Bound states of a waveguide dead end with one lead

A B · ·
· C · ·
D E F G
↓ · · ·

The lettered columns are 3, 3, 2 and 2 wide, and the rows, from the top, 1, 1 and 1 high. The arrow continues its row or column to infinity. With hard walls, bound the eigenvalues λₙ of −∇² below the continuum.

Bounds are rounded outwards (lower ones down, upper ones up).

The lead is 3 wide, so the continuum's edge is π²/9 = 1.096623. Cutting off the lead and separating these pieces, with Neumann conditions on all sides that aren't entirely wall, can only lower any level that lies below the edge:

piece | size | hard on | levels/π²
AB | 6×1 | left, right, top | too high: (1/6)² + (1/2)² = 5/18
C | 3×1 | left, right | too high: (1/3)² + 0 = 1/9
D | 3×1 | left, top | too high: (1/6)² + (1/2)² = 5/18
EFG | 7×1 | right, bottom | too high: (1/14)² + (1/2)² = 25/98

No value is below 1/9, which already rules out such a level.

Cut each lead off. A hard wall at the cut raises the levels. A Robin wall with the coefficient κ = √(t − ε), where t is that lead's threshold, can only lower any level that lies below the energy ε. With ε at the edge, finite elements (Lehmann–Goerisch from below, Ritz from above) bracket the count:

lead kept, in widths | Robin levels ≥ | hard levels ≤ | count | time
0 | 2.124 | 2.129 | 0 | 0.3 s
1/2 | 1.480 | 2.127 | 0 | 0.3 s
3/2 | 1.177 | 1.419 | 0 | 0.3 s

So no level lies below the edge.